Raising a lower bound with T1 and T2 operators, a few at a time: 8 electrons in 6 orbitals of formyl fluoride

Formyl fluoride (CHFO, SMILES O=CF). It lies in the xy plane. Bond lengths in Å: O–C 1.17; C–H 1.10. We keep 8 electrons in 6 atom-centred combinations of RHF/cc-pVDZ orbitals, and freeze the other 16. They are 1 = sp(O), 2 = sp(C→H), 3 = s(H), 4 = pz(O), 5 = pz(C), 6 = p(O).

Let a_p and b_p remove an up and a down electron from orbital p, and E_pq = a_p†a_q + b_p†b_q. Then H = Σ h_pq E_pq + ½ Σ (pq|rs) (E_pq E_rs − δ_qr E_ps) is defined by these rounded integrals, with h_pq = h_qp and (pq|rs) = (qp|rs) = (rs|pq). Any others are set to zero. That can drop small repulsion integrals, apart from their mean field, which we add to h. With that and the rounding, this H is only a model of the active space. Energies are in millihartree.
h11 = −4711, h22 = −3367, h33 = −2480, h44 = −4457, h55 = −3189, h66 = −4400, h12 = 35, h13 = −14, h16 = −6, h23 = −401, h26 = −131, h36 = 25, h45 = −147
(11|11) = 890, (11|22) = 308, (11|33) = 220, (11|44) = 745, (11|55) = 332, (11|66) = 711, (22|22) = 853, (22|33) = 511, (22|44) = 353, (22|55) = 636, (22|66) = 369, (33|33) = 786, (33|44) = 243, (33|55) = 378, (33|66) = 254, (44|44) = 815, (44|55) = 386, (44|66) = 706, (55|55) = 639, (55|66) = 387, (66|66) = 755
(14|14) = 107, (15|15) = 4, (16|16) = 97, (23|23) = 16, (25|25) = 77, (26|26) = 8, (35|35) = 4, (45|45) = 7, (46|46) = 38, (56|56) = 4
(11|12) = 4, (11|13) = 7, (11|16) = −5, (11|23) = −7, (11|36) = 8, (11|45) = −17, (22|13) = −7, (22|16) = 5, (22|23) = 11, (22|26) = −22, (22|45) = −12, (33|13) = −10, (33|16) = 7, (33|23) = 28, (33|26) = −12, (33|36) = 10, (33|45) = −6, (44|13) = 3, (44|16) = −3, (44|23) = −8, (44|26) = 8, (44|36) = 4, (44|45) = −7, (55|13) = −6, (55|23) = −9, (55|26) = −6, (55|36) = −5, (66|16) = −3, (66|23) = −9, (66|26) = 10, (66|36) = 4, (66|45) = −4
(12|16) = −5, (13|16) = 3, (14|15) = −12, (14|24) = −4, (14|25) = 6, (15|25) = −8, (16|26) = −3, (24|25) = −7, (25|35) = 3, (25|46) = 4, (25|56) = −7, (26|45) = 4

E₀ is the lowest energy of this finite-basis H for 8 electrons with total spin 0. ⟨H⟩ is linear in the moments γ_pq = ⟨E_pq⟩ and Γ(pq|rs) = ⟨E_pq E_rs⟩ − δ_qr γ_ps, the spin-free one- and two-electron reduced density matrices (RDMs). As H is real, we can take the state to be real, with γ_pq = γ_qp and Γ(pq|rs) = Γ(rs|pq) = Γ(qp|sr). Minimizing ⟨H⟩ over all values of the moments that meet a chosen set of necessary conditions is a semidefinite program, and gives a lower bound (the variational 2-RDM method, or bootstrap).

Our operators are the excitations E_pq, the triplet excitations M_pq = √6 b_p†a_q, the singlet pairs S_pq = b_q a_p + b_p a_q, the triplet pairs T_pq = √6 a_q a_p, the hole pairs S† and T†, and c_p = √2 a_p and c†. The square roots only clear fractions. Averaging a state over all directions of its spin leaves γ and Γ unchanged, so we always do so, for trial states too. Then γ and Γ determine the averages of our operators' products, through ⟨a_p†a_q⟩ = γ_pq/2, ⟨a_p†b_r†b_s a_q⟩ = [2Γ(pq|rs) + Γ(ps|rq)]/6 and ⟨a_p†a_r†a_s a_q⟩ = [Γ(pq|rs) − Γ(ps|rq)]/6, and the same with a and b exchanged.

The N-representability conditions that we impose are:
- Sum rules, two for the number of electrons and one for the total spin: Σ γ_pp = 8, Σ_r Γ(pq|rr) = 7γ_pq and Σ_r Γ(pr|rq) = −2γ_pq.
- The square O†O has ⟨O†O⟩ ≥ 0 for every real combination O of the operators in a chosen basis, so that their moment matrix ⟨A†B⟩ is positive semidefinite. It has a block for each type of operator, and the constant 1 counts as type E. Complete blocks give the P (S, T), Q (S†, T†) and G (E, M) conditions.

For a cubic operator O, the three-body terms cancel in the anticommutator {O†, O} = O†O + OO†, which we take as its square. So ⟨{O†, O}⟩ ≥ 0 is one more condition on the same moments (Erdahl). Cubic operators in the basis get blocks of their own, with entries ⟨{A†, B}⟩. The blocks Ec and Ma hold the products E_pq c_r (spin 1/2) and M_pq a_r (spin 3/2), and if complete they give the T2 condition. Sc and Ta hold S_pq c_r (spin 1/2) and T_pq a_r (spin 3/2), and give T1. Not all are independent, as S_pq c_r + S_qr c_p + S_rp c_q = 0.

This H is small enough to diagonalize, so we do that first. To make a trial state, we take the main kets of the exact lowest state, and optimize and round their amplitudes. This trial state, which we don't normalize, gives an upper bound. In its kets, pq creates the singlet pair a_p†b_q† + a_q†b_p†, and pp creates a_p†b_p†.
ψ = 500|11 22 44 66⟩ + 484|11 23 44 66⟩ + 476|11 23 45 66⟩ + 442|11 22 45 66⟩ + 336|11 33 45 66⟩ + 329|11 33 44 66⟩ + 202|11 23 55 66⟩ + 182|11 22 55 66⟩ + 156|11 33 55 66⟩ − 149|11 22 36 44⟩ + 110|11 26 33 44⟩ − 94|11 22 36 45⟩ + 76|11 26 33 45⟩ + 33|13 22 44 66⟩ − 30|11 44 55 66⟩ − 29|11 22 36 55⟩ + 29|11 25 34 66⟩ + 26|13 22 45 66⟩ + 25|11 22 33 44⟩ + 25|11 26 33 55⟩ − 25|12 33 44 66⟩ − 23|12 33 45 66⟩ − 20|23 44 55 66⟩ − 17|22 44 55 66⟩ − 16|33 44 55 66⟩ + 12|11 22 33 45⟩ + 9|13 22 55 66⟩ − 8|11 22 44 55⟩ − 8|12 33 55 66⟩ − 8|13 44 55 66⟩ − 7|11 23 44 55⟩ − 6|11 26 44 55⟩ − 6|11 33 44 55⟩ + 6|16 22 33 44⟩ + 5|11 36 44 55⟩ − 5|12 44 55 66⟩ + 4|16 22 33 45⟩ + 3|11 22 33 55⟩ + 3|11 25 33 46⟩ + 3|14 22 35 66⟩ − 3|14 25 33 66⟩ + 3|22 36 44 55⟩ − 2|26 33 44 55⟩
Its energy is U ≈ −19516.807, and its correlation energy, counted from the determinant of its most occupied natural orbitals, is 46. The orbitals hold 2.00, 1.16, 0.90, 1.29, 0.71 and 1.95 electrons, each rounded separately. By the gap we mean U minus the lower bound, and by a gain or loss a rise or fall of the lower bound. We also use E₀ to judge our progress and decide when to stop.

We start with every linear and quadratic operator in the basis. The bound is then −19518.846.

At each step we look for single operators or small groups that would rule out the current minimizer, and shortlist them, mainly by cheap estimates that use ψ. We try each candidate by solving again, and keep the one that raises the bound most per operator. Those that we show or work through are picked afterwards: the winner, and a sample that favours large gains and violations. Choices are made before rounding, and ties or very near ties are broken arbitrarily. Gains, losses and computed bounds follow from the rounded gaps, so a very small gain or loss shows as zero. Moments, matrix entries, weights and other diagnostics are each rounded from unrounded values, so they can disagree in the last digits, or show as zero when small. Numbers are computed in floating point unless they are called proved. Proved bounds are rounded outwards, and the windows between them come from the printed numbers, as do percentages. By the minimizer we mean the optimal moments, taken near their analytic centre if they aren't unique.

The dual solution is a certificate: it writes ⟨H⟩ as the bound plus nonnegative terms, such as weighted squares. A term's slack is its value in ψ, so the slacks add up to the gap and show where the bound, or ψ, falls short. In a tight certificate, an operator's square can therefore have a large weight only if the operator nearly annihilates ψ. A certificate's split into squares isn't unique, so squares that we quote in different places can come from different splits.

Step 1. The gap is 2.039. We try 24 candidates, and show 5.
Slack in each block or other part of the certificate, leaving out any that rounds to zero: E 1.02, M 0.30, S 0.08, S† 0.28, T† 0.36.
The off-diagonal moments that lower the minimizer's energy most, relative to ψ, are Γ(25|52) = −0.446 (−0.428 in ψ; coefficient 77 in ⟨H⟩, counting every term with this moment), Γ(24|25) = 0.021 (0.011 in ψ; coefficient −14 in ⟨H⟩), Γ(25|25) = −0.0146 (−0.0133 in ψ; coefficient 77 in ⟨H⟩) and Γ(46|46) = −0.0064 (−0.0041 in ψ; coefficient 38 in ⟨H⟩).
Gains from some candidates: E34c5, E35c4, E43c4 and E64c4 → 0.015; M22a3, M32a3, M42a4, M43a5 and M52a4 → 0.185; M33a5, M44a5 and M54a5 → 0.106; S22c3, S33c2, S36c2, S55c2 and S55c3 → 0.075; S22c4, S24c3, S25c3, S34c2 and S35c2 → 0.145.
A larger group can help where its members can't. So when progress is slow, we may also add many of a block's operators at once, and repeatedly drop those that the certificate needs least. Of the groups along the way that are small enough for one step (never over 14) and keep over 15% of the gain that the pruning starts with, we take the one that gains most per operator. Blocks that are hardly violated or lack fewer than four operators are left out. A dash means that the operators added gain too little to be worth pruning, or that pruning left no such group. In blocks Ec, Ma and Sc the pruning starts from only 64 of the missing operators.
block | lowest eigenvalue if complete | missing operators | gain from all | group left by pruning | its gain | per operator
Ec | −0.016 | 216 | 1.990 | – | – | –
Ma | −0.012 | 90 | 1.837 | M22a4, M32a4, M32a5, M42a3, M43a6, M44a5, M51a3, M52a3, M53a6, M54a5 | 0.965 | 0.097
Sc | −0.014 | 90 | 1.718 | S11c4, S14c3, S24c3, S25c3, S33c4, S34c2, S35c2, S36c4, S44c5, S46c3, S55c4, S56c2 | 0.892 | 0.074
We keep M22a4, M32a4, M32a5, M42a3, M43a6, M44a5, M51a3, M52a3, M53a6 and M54a5.

In tables, O combines the new operators, and perhaps some already in the basis, so that its square has a negative average at the minimizer.

Steps 2 to 5, showing only what we keep:
step | gap | add | O | ⟨{O†, O}⟩ | in ψ | gain
2 | 1.074 | M22a5 | M44a5 + 0.2 M54a5 + 0.12 M22a5 + 0.1 M32a4 + 0.07 M22a4 | −0.0018 | 0.00087 | 0.173
3 | 0.901 | M63a5 | M44a5 − 0.4 M54a5 + 0.15 M22a5 + 0.12 M32a4 − 0.06 M32a5 + 0.03 M63a5 | −0.00082 | 0.00049 | 0.106
4 | 0.795 | M42a6 | M42a3 − 0.4 M54a5 + 0.18 M42a6 + 0.084 M22a5 + 0.08 M32a4 − 0.034 M51a3 | −0.00012 | 0.0023 | 0.076
5 | 0.719 | M41a3 | (no short one found with round coefficients and a sizeable violation) | – | – | 0.059

If a square averages to −v at the minimizer, forcing it up to zero should raise the bound by about kv²/2, where k is its stiffness. A new operator often gains more than that, since it allows other squares too. One extra solve gives the stiffness of every square: 1/k = gᵀ(∇²Φ)⁻¹g, where g is the gradient of that average with respect to the independent moments, and Φ = −μ Σ log det is the interior-point solver's barrier, summed over the blocks and scalar inequalities, at the central path's point with μ = gap/200.

Step 6. The gap is 0.660. We try 30 candidates, and show 8.
Slack by part: E 0.24, M 0.07, S 0.04, S† 0.05, T† 0.15, Ma 0.11.
Terms with most slack, taking at most one from each block: the square of E45 + 0.99 E55 + 0.96 E33 − 0.93 + … with weight 76 has 0.13; the square of T45† − 0.36 T23† + 0.15 T16† − 0.13 T26† + … with weight 76 has 0.07.
add | lowest eigenvector of the enlarged matrix | eigenvalue −v | eigenvector's square in ψ | k | kv²/2 | gain
M11a4 | 0.8 M54a5 + 0.4 M52a3 + 0.4 M44a5 − 0.1 M11a4 + … | −0.00017 | 0.00029 | 560000 | 0.008 | 0.011
M12a4 | 0.7 M52a3 + 0.6 M54a5 − 0.3 M42a3 − 0.015 M12a4 + … | −0.00018 | 0.00043 | 450000 | 0.007 | 0.013
M13a5 | 0.7 M42a3 − 0.5 M52a3 − 0.4 M54a5 + 0.01 M13a5 + … | −0.00020 | 0.00046 | 460000 | 0.009 | 0.015
M23a5 | 0.7 M42a3 − 0.5 M52a3 − 0.2 M23a5 + 0.2 M44a5 + … | −0.0014 | 0.0015 | 25000 | 0.025 | 0.039
M23a5, M25a6 | 0.6 M52a3 − 0.5 M42a3 + 0.4 M23a5 + 0.3 M32a5 + … | −0.0037 | 0.0016 | 9100 | 0.062 | 0.054
M23a5, M35a6 | 0.6 M52a3 − 0.5 M42a3 + 0.4 M23a5 + 0.3 M32a5 + … | −0.0037 | 0.0016 | 9200 | 0.063 | 0.052
M41a2 | 0.6 M42a3 − 0.5 M52a3 − 0.4 M54a5 + 0.03 M41a2 + … | −0.00010 | 0.00049 | 1600000 | 0.008 | 0.009
M52a6 | 0.9 M42a3 + 0.3 M42a6 + 0.2 M52a6 + 0.2 M44a5 + … | −0.0011 | 0.00068 | 31000 | 0.019 | 0.044
We keep M52a6, which takes two electrons from sp(C→H) and p(O) and puts one into pz(C).

Step 7. The gap is 0.616. We try 30 candidates, and show 8.
add | eigenvector | −v | in ψ | k | kv²/2 | gain
M12a5 | 0.7 M42a3 − 0.5 M52a3 + 0.3 M44a5 − 0.014 M12a5 + … | −0.00026 | 0.00044 | 320000 | 0.011 | 0.021
M21a4 | 0.7 M44a5 + 0.6 M54a5 + 0.1 M22a4 − 0.008 M21a4 + … | −0.00011 | 0.00025 | 1000000 | 0.006 | 0.008
M23a5 | 0.8 M42a3 − 0.5 M52a3 − 0.2 M23a5 + 0.2 M43a6 + … | −0.0015 | 0.0016 | 23000 | 0.026 | 0.041
M23a5, M25a6 | 0.6 M52a3 − 0.6 M42a3 + 0.4 M23a5 + 0.3 M32a5 + … | −0.0038 | 0.0016 | 8400 | 0.061 | 0.057
M23a5, M33a5 | 0.5 M52a3 − 0.5 M42a3 + 0.4 M23a5 + 0.3 M32a5 + … | −0.0036 | 0.00077 | 12000 | 0.078 | 0.059
M31a4 | 0.7 M44a5 + 0.6 M54a5 + 0.1 M22a4 + 0.007 M31a4 + … | −0.00010 | 0.00025 | 1100000 | 0.006 | 0.008
M31a5 | 0.8 M44a5 + 0.6 M54a5 + 0.1 M22a4 + 0.01 M31a5 + … | −0.00011 | 0.00024 | 1200000 | 0.007 | 0.009
M62a5 | 0.7 M54a5 + 0.6 M52a3 − 0.2 M42a3 + 0.06 M62a5 + … | −0.00016 | 0.00042 | 180000 | 0.002 | 0.008
We keep M23a5, which takes two electrons from s(H) and pz(C) and puts one into sp(C→H). The new certificate has M23a5 in the square of M42a3 − 0.73 M52a3 − 0.52 M54a5 − 0.09 M23a5 + …, with weight 47, and its cross terms with M23a5 supply 19 of the coefficient 77 of Γ(25|25) in ⟨H⟩.

Step 8. The gap is 0.575. We try 29 candidates, and show 6.
add | eigenvector | −v | in ψ | k | kv²/2 | gain
M11a4 | 0.7 M52a3 + 0.5 M54a5 + 0.5 M44a5 − 0.1 M11a4 + … | −0.00021 | 0.00048 | 650000 | 0.014 | 0.016
M23a4 | 0.8 M52a3 − 0.3 M54a5 + 0.3 M44a5 − 0.1 M23a4 + … | −0.00071 | 0.00080 | 28000 | 0.007 | 0.019
M24a6 | 0.8 M52a3 − 0.5 M54a5 + 0.2 M23a5 − 0.03 M24a6 + … | −0.00080 | 0.0011 | 22000 | 0.007 | 0.013
M33a5 | 0.7 M52a3 + 0.4 M23a5 + 0.3 M32a5 + 0.3 M33a5 + … | −0.0013 | 0.00053 | 12000 | 0.010 | 0.018
M35a6 | 0.8 M52a3 + 0.3 M23a5 − 0.3 M54a5 + 0.06 M35a6 + … | −0.0012 | 0.0010 | 13000 | 0.009 | 0.017
M65a6 | 0.8 M52a3 + 0.3 M23a5 + 0.3 M32a5 + 0.3 M65a6 + … | −0.0012 | 0.00077 | 17000 | 0.012 | 0.029
We keep M65a6, which takes two electrons from pz(C) and p(O) and puts one into p(O). The new certificate has M65a6 in the square of M52a3 − 0.45 M44a5 + 0.42 M54a5 + 0.12 M65a6 − 0.12 M42a6 + …, with weight 54, and its cross terms with M65a6 supply 3.2 of the coefficient 8 of Γ(25|64) in ⟨H⟩.

Step 9. The gap is 0.546. We try 30 candidates, and show 6.
add | eigenvector | −v | in ψ | k | kv²/2 | gain
M12a5, M21a5, M35a6 | 0.7 M44a5 + 0.4 M23a5 + 0.4 M32a5 + 0.3 M42a3 + … | −0.0012 | 0.00045 | 29000 | 0.021 | 0.058
M13a4 | 0.9 M52a3 − 0.4 M42a3 + 0.2 M54a5 + 0.021 M13a4 + … | −0.00026 | 0.00045 | 71000 | 0.002 | 0.009
M23a4 | 0.7 M44a5 + 0.5 M42a3 − 0.4 M54a5 − 0.1 M23a4 + … | −0.00040 | 0.00041 | 160000 | 0.013 | 0.030
M31a5 | 0.7 M44a5 + 0.5 M52a3 + 0.3 M54a5 + 0.016 M31a5 + … | −0.00022 | 0.00030 | 280000 | 0.007 | 0.013
M61a4 | 0.7 M44a5 + 0.4 M52a3 + 0.4 M54a5 + 0.05 M61a4 + … | −0.00019 | 0.00028 | 320000 | 0.006 | 0.012
M62a4 | 0.8 M54a5 − 0.5 M44a5 + 0.3 M52a3 − 0.06 M62a4 + … | −0.00020 | 0.00026 | 240000 | 0.005 | 0.009
We keep M23a4, which takes two electrons from s(H) and pz(O) and puts one into sp(C→H).

Step 10. The gap is 0.516. We try 29 candidates, and show 10.
add | eigenvector | −v | in ψ | k | kv²/2 | gain
M11a4 | 0.7 M54a5 + 0.6 M52a3 − 0.3 M42a3 − 0.1 M11a4 + … | −0.00022 | 0.00025 | 340000 | 0.008 | 0.011
M12a5 | 0.7 M42a3 + 0.4 M44a5 − 0.2 M52a3 − 0.03 M12a5 + … | −0.00047 | 0.00050 | 60000 | 0.007 | 0.023
M13a5 | 0.7 M42a3 + 0.4 M44a5 − 0.3 M52a3 + 0.024 M13a5 + … | −0.00049 | 0.00051 | 51000 | 0.006 | 0.022
M15a6 | 0.6 M42a3 − 0.5 M52a3 + 0.4 M44a5 − 0.09 M15a6 + … | −0.00039 | 0.00046 | 56000 | 0.004 | 0.016
M21a5, M33a5, M35a6 | 0.4 M42a3 − 0.4 M44a5 − 0.4 M32a4 − 0.3 M23a4 + … | −0.0013 | 0.00066 | 22000 | 0.019 | 0.043
M21a5, M35a6 | 0.5 M44a5 − 0.4 M42a3 + 0.4 M23a5 + 0.3 M32a4 + … | −0.0012 | 0.00043 | 28000 | 0.020 | 0.029
M31a5 | 0.6 M44a5 + 0.5 M52a3 + 0.5 M54a5 + 0.015 M31a5 + … | −0.00018 | 0.00026 | 330000 | 0.005 | 0.008
M33a4 | 0.8 M42a3 − 0.3 M22a4 − 0.3 M23a4 − 0.3 M33a4 + … | −0.00057 | 0.00042 | 35000 | 0.006 | 0.014
M35a6 | 0.6 M54a5 + 0.5 M42a3 − 0.5 M44a5 − 0.08 M35a6 + … | −0.00028 | 0.00050 | 63000 | 0.002 | 0.007
M41a2 | 0.8 M52a3 − 0.4 M42a3 + 0.2 M23a5 − 0.03 M41a2 + … | −0.00011 | 0.00029 | 620000 | 0.004 | 0.006
We keep M12a5, which takes two electrons from sp(C→H) and pz(C) and puts one into sp(O).

Step 11. The gap is 0.493. We try 29 candidates, and show 8.
Slack by part: E 0.181, M 0.057, S 0.010, S† 0.037, T† 0.114, Ma 0.094.
Terms with most slack: the square of E55 + 0.97 E45 − 0.89 E44 + 0.62 E33 + … with weight 85 has 0.10; the square of T45† − 0.48 T23† − 0.42 T26† + 0.15 T36† + … with weight 58 has 0.06.
add | eigenvector | −v | in ψ | k | kv²/2 | gain
M12a4 | 0.8 M42a3 + 0.5 M52a3 + 0.3 M54a5 − 0.04 M12a4 + … | −0.00022 | 0.00023 | 500000 | 0.012 | 0.020
M21a4 | 0.6 M54a5 + 0.5 M52a3 + 0.4 M44a5 − 0.012 M21a4 + … | −0.00013 | 0.00021 | 250000 | 0.002 | 0.005
M21a5, M33a5, M35a6 | 0.4 M23a5 − 0.4 M54a5 + 0.3 M32a4 + 0.3 M44a5 + … | −0.0016 | 0.00048 | 18000 | 0.023 | 0.054
M21a5, M35a6 | 0.4 M23a5 − 0.4 M54a5 − 0.4 M42a3 + 0.3 M44a5 + … | −0.0012 | 0.00037 | 20000 | 0.014 | 0.027
M25a6 | 0.7 M54a5 + 0.6 M42a3 + 0.3 M65a6 + 0.1 M25a6 + … | −0.00048 | 0.00046 | 57000 | 0.007 | 0.019
M35a6 | 0.8 M54a5 + 0.4 M42a3 − 0.3 M44a5 − 0.1 M35a6 + … | −0.00043 | 0.00048 | 38000 | 0.004 | 0.010
M62a5 | 0.6 M52a3 − 0.6 M54a5 − 0.3 M42a3 − 0.08 M62a5 + … | −0.00025 | 0.00047 | 57000 | 0.002 | 0.005
M64a6 | 0.6 M42a3 + 0.5 M54a5 + 0.3 M52a3 − 0.2 M64a6 + … | −0.00051 | 0.00029 | 43000 | 0.006 | 0.020
We keep M12a4, which takes two electrons from sp(C→H) and pz(O) and puts one into sp(O).

Step 12. The gap is 0.473. We try 29 candidates, and show 8.
add | eigenvector | −v | in ψ | k | kv²/2 | gain
M24a6 | 0.8 M54a5 + 0.4 M42a3 + 0.2 M44a5 + 0.04 M24a6 + … | −0.00039 | 0.00043 | 77000 | 0.006 | 0.019
M33a5 | 0.5 M42a3 − 0.5 M54a5 − 0.5 M52a3 − 0.2 M33a5 + … | −0.000063 | 0.00020 | 530000 | 0.001 | 0.003
M34a6, M62a4 | 0.6 M54a5 + 0.4 M42a3 − 0.4 M23a4 − 0.3 M32a4 + … | −0.0013 | 0.00072 | 17000 | 0.014 | 0.028
M41a2 | 0.7 M42a3 − 0.6 M52a3 + 0.2 M43a6 + 0.04 M41a2 + … | −0.00015 | 0.00031 | 890000 | 0.010 | 0.014
M51a2 | 0.8 M52a3 − 0.3 M42a3 + 0.3 M54a5 + 0.018 M51a2 + … | −0.000077 | 0.00029 | 610000 | 0.002 | 0.004
M62a4 | 0.6 M42a3 + 0.5 M54a5 + 0.3 M32a5 − 0.1 M62a4 + … | −0.00054 | 0.00046 | 56000 | 0.008 | 0.018
M62a5 | 0.6 M52a3 − 0.5 M54a5 − 0.3 M42a3 − 0.09 M62a5 + … | −0.00027 | 0.00051 | 48000 | 0.002 | 0.005
M64a6 | 0.6 M42a3 + 0.6 M54a5 − 0.2 M23a4 − 0.2 M64a6 + … | −0.00060 | 0.00034 | 33000 | 0.006 | 0.022
We keep M64a6, which takes two electrons from pz(O) and p(O) and puts one into p(O).

Step 13. The gap is 0.451. We try 30 candidates, and show 9.
add | eigenvector | −v | in ψ | k | kv²/2 | gain
M21a5, M33a5, M35a6 | 0.5 M44a5 + 0.4 M23a5 − 0.4 M33a5 + 0.3 M32a5 + … | −0.0011 | 0.00042 | 24000 | 0.015 | 0.032
M21a5, M35a6 | 0.6 M44a5 + 0.4 M23a5 + 0.3 M32a5 − 0.3 M54a5 + … | −0.00067 | 0.00027 | 35000 | 0.008 | 0.020
M25a6 | 0.7 M54a5 + 0.4 M42a3 − 0.4 M52a3 + 0.1 M25a6 + … | −0.00010 | 0.00030 | 230000 | 0.001 | 0.004
M31a5 | 0.8 M42a3 + 0.4 M54a5 − 0.2 M44a5 − 0.013 M31a5 + … | −0.000060 | 0.00025 | 370000 | 0.001 | 0.003
M33a5 | 0.8 M42a3 + 0.4 M54a5 + 0.2 M52a3 − 0.2 M33a5 + … | −0.000051 | 0.00018 | 750000 | 0.001 | 0.004
M35a6 | 0.8 M44a5 − 0.3 M54a5 + 0.2 M42a3 + 0.1 M35a6 + … | −0.00023 | 0.00026 | 200000 | 0.005 | 0.015
M41a2 | 0.7 M42a3 − 0.6 M52a3 + 0.2 M43a6 + 0.04 M41a2 + … | −0.00015 | 0.00026 | 650000 | 0.007 | 0.014
M41a6 | 0.8 M52a3 − 0.4 M42a3 + 0.3 M54a5 − 0.005 M41a6 + … | −0.000035 | 0.00021 | 330000 | <0.001 | 0.002
M51a2 | 0.8 M52a3 − 0.3 M42a3 + 0.3 M54a5 + 0.018 M51a2 + … | −0.000081 | 0.00020 | 320000 | 0.001 | 0.004
We keep M35a6, which takes two electrons from pz(C) and p(O) and puts one into s(H).

Step 14. The gap is 0.436. We try 29 candidates, and show 6.
add | eigenvector | −v | in ψ | k | kv²/2 | gain
M11a5 | 0.7 M42a3 + 0.4 M54a5 + 0.3 M11a5 + 0.3 M52a3 + … | −0.000093 | 0.00015 | 210000 | 0.001 | 0.003
M21a5 | 0.5 M42a3 − 0.5 M23a5 − 0.3 M23a4 + 0.05 M21a5 + … | −0.00033 | 0.00031 | 61000 | 0.003 | 0.005
M21a5, M33a5 | 0.5 M23a5 − 0.4 M33a5 + 0.4 M32a5 + 0.3 M32a4 + … | −0.00061 | 0.00038 | 52000 | 0.010 | 0.017
M31a5 | 0.5 M42a3 − 0.4 M23a5 − 0.3 M23a4 − 0.04 M31a5 + … | −0.00034 | 0.00030 | 62000 | 0.004 | 0.005
M41a2 | 0.8 M42a3 − 0.6 M52a3 + 0.2 M43a6 + 0.04 M41a2 + … | −0.00015 | 0.00027 | 860000 | 0.010 | 0.015
M63a4 | 0.7 M52a3 − 0.4 M42a3 + 0.3 M54a5 + 0.05 M63a4 + … | −0.000060 | 0.00028 | 170000 | <0.001 | 0.001
We keep M41a2, which takes two electrons from sp(O) and sp(C→H) and puts one into pz(O).

Step 15. The gap is 0.421. We try 33 candidates, and show 8.
add | eigenvector | −v | in ψ | k | kv²/2 | gain
M13a4 | 0.9 M52a3 − 0.3 M42a3 − 0.2 M44a5 + 0.03 M13a4 + … | −0.000035 | 0.00020 | 470000 | <0.001 | 0.002
M14a6 | 0.6 M42a3 + 0.6 M44a5 + 0.4 M54a5 − 0.1 M14a6 + … | −0.000033 | 0.00020 | 1400000 | 0.001 | 0.004
M21a5 | 0.5 M23a5 − 0.4 M42a3 + 0.3 M44a5 − 0.05 M21a5 + … | −0.00035 | 0.00034 | 60000 | 0.004 | 0.005
M21a5, M25a6 | 0.5 M23a5 − 0.4 M42a3 + 0.4 M32a5 − 0.3 M65a6 + … | −0.00052 | 0.00047 | 36000 | 0.005 | 0.010
M21a5, M33a5 | 0.5 M23a5 − 0.4 M33a5 + 0.4 M32a5 + 0.3 M32a4 + … | −0.00063 | 0.00041 | 56000 | 0.011 | 0.017
M31a5 | 0.4 M23a5 − 0.4 M42a3 + 0.4 M44a5 + 0.04 M31a5 + … | −0.00036 | 0.00033 | 60000 | 0.004 | 0.006
M51a2 | 0.8 M42a3 + 0.3 M54a5 + 0.2 M42a6 + 0.09 M51a2 + … | −0.00019 | 0.00041 | 140000 | 0.003 | 0.012
M62a4 | 0.7 M52a3 + 0.4 M54a5 + 0.3 M32a5 − 0.1 M62a4 + … | −0.00016 | 0.00028 | 64000 | 0.001 | 0.003
We keep M51a2, which takes two electrons from sp(O) and sp(C→H) and puts one into pz(C).

Steps 16 to 23, showing only what we keep:
step | gap | add | O | ⟨{O†, O}⟩ | in ψ | gain
16 | 0.409 | M21a5, M25a6, M33a5, M62a5, M63a4 | (no short one found with round coefficients and a sizeable violation) | – | – | 0.045
17 | 0.364 | M34a6 | (no short one found with round coefficients and a sizeable violation) | – | – | 0.025
18 | 0.339 | M13a4 | (no short one found with round coefficients and a sizeable violation) | – | – | 0.006
19 | 0.333 | M31a5 | (no short one found with round coefficients and a sizeable violation) | – | – | 0.006
20 | 0.327 | M24a6 | (no short one found with round coefficients and a sizeable violation) | – | – | 0.007
21 | 0.320 | M13a5 | (no short one found with round coefficients and a sizeable violation) | – | – | 0.007
22 | 0.313 | M62a4 | (no short one found with round coefficients and a sizeable violation) | – | – | 0.004
23 | 0.309 | M11a4 | (no short one found with round coefficients and a sizeable violation) | – | – | 0.005

At steps 13 and 19 we also tried adding many operators at once and pruning them, but got no better small group. With 36 operators added, the bound is −19517.111 and the gap is 0.304. We stop here, after trying two more steps and undoing them, because they gain little per operator. The first one's best candidate, M61a4, would gain only 0.002. Adding many operators at once and pruning them gives no better small group.

To judge what completing one block would gain, we can add up kv²/2 over the negative eigenvectors that it would have at the last minimizer:
block | lowest eigenvalue | Σ kv²/2 | gain
Ec | −0.0019 | 0.40 | 0.255
Ma | −0.0016 | 0.062 | 0.102
Sc | −0.0023 | 0.046 | 0.061
Ta | 0 | 0 | 0.000
Completing every cubic block would leave a gap of 0.049.

A cheaper search takes the candidate with the highest score per operator at each step, without trying the others. Let −v be the lowest eigenvalue that the candidate's block would have at the minimizer, and s the average in ψ of that eigenvector's square. To offset the factors √6, we divide the violations in blocks Ma and Ta by 1.5 before comparing them. From the same start, each score picks up to 13 operators, and stops sooner if it finds no candidate that fits. These are its picks, and the gap after each:
By the violation v: S24c5, S25c4, S44c2 and S55c3 → 1.908; S22c3 and S33c2 → 1.838; S36c2 → 1.712; S34c5 and S35c4 → 1.617; S55c2 → 1.509; S55c6 → 1.402; S56c4 → 1.330; S13c2 → 1.259.
By the relative violation v/(v + s): M33a5 and M44a5 → 1.990; M54a5 → 1.933; M22a4 → 1.924; M32a5 → 1.848; M23a4 → 1.747; M62a4 → 1.708; M32a4 → 1.694; M33a4 → 1.554; M23a5 → 1.426; M22a5 → 1.381; M42a3 and M52a3 → 1.050.
By their product v²/(v + s): S24c5, S25c4, S44c2 and S55c3 → 1.908; S22c3, S22c6, S23c6 and S33c2 → 1.647; S34c5 and S35c4 → 1.559; S55c2 → 1.437; S33c6 → 1.345; S55c6 → 1.270.
By the estimate kv²/2, capped at gap × v/(v + s): M23a4, M33a4, M33a5 and M44a5 → 1.909; M23a5, M42a3 and M42a6 → 1.322; M41a2 → 1.057; M62a4 → 0.995; M13a5 → 0.934; M52a6 → 0.842; M43a6 → 0.702; M12a4 → 0.672.
The search above, which also added many operators at once and pruned them, left 0.719 after 13 operators.

The sum-of-squares certificate for the conditions that we chose, rounded to rational numbers and verified in exact arithmetic, proves E₀ ≥ −19517.112. These are some of its main squares:
weight | operator | slack
118 | S23 − 0.8 S33 − 0.44 S22 − 0.23 S36 + … | 0.024
109 | M42a3 + 0.35 M52a3 − 0.26 M64a6 − 0.25 M44a5 + … | 0.016
98 | M33a5 + 0.82 M22a5 − 0.6 M54a5 − 0.44 M65a6 + … | 0.021
45 | M54a5 + 0.59 M52a3 − 0.58 M32a4 − 0.57 M23a4 + … | 0.015
17 | M65a6 + 0.9 M52a3 − 0.5 M23a5 − 0.4 M32a5 + … | 0.008
4.4 | M32a4 + 0.89 M23a4 − 0.83 M32a5 − 0.74 M23a5 + … | 0.003
To see why M33a5 and M22a5 go together, note that (M33a5)†|11 23 44 66⟩ = −(M22a5)†|11 23 44 66⟩. So this ket of ψ is annihilated by the adjoint of M33a5 + M22a5. Its square averages to 0.17 in ψ, against 1.7 for M33a5 alone.
Note that (M32a5)†|11 33 44 66⟩ = −(M23a5)†|11 22 44 66⟩. These kets have amplitudes 329 and 500 in ψ, so they cancel in the adjoint of M32a5 + 0.66 M23a5. Its square averages to 0.24 in ψ, against 1.1 for M32a5 alone.
Note that M23a4|11 33 44 66⟩ = −M32a4|11 22 44 66⟩. These kets have amplitudes 329 and 500 in ψ, so they cancel in M23a4 + 0.66 M32a4. Its square averages to 0.24 in ψ, against 1.1 for M23a4 alone.

With the trial state, we have proved −19517.112 ≤ E₀ ≤ −19516.807, a window of 0.305, or 0.66% of ψ's correlation energy. Our earlier diagonalization gave E₀ ≈ −19516.849, so the lower bound is off by 0.263 and the upper by 0.042.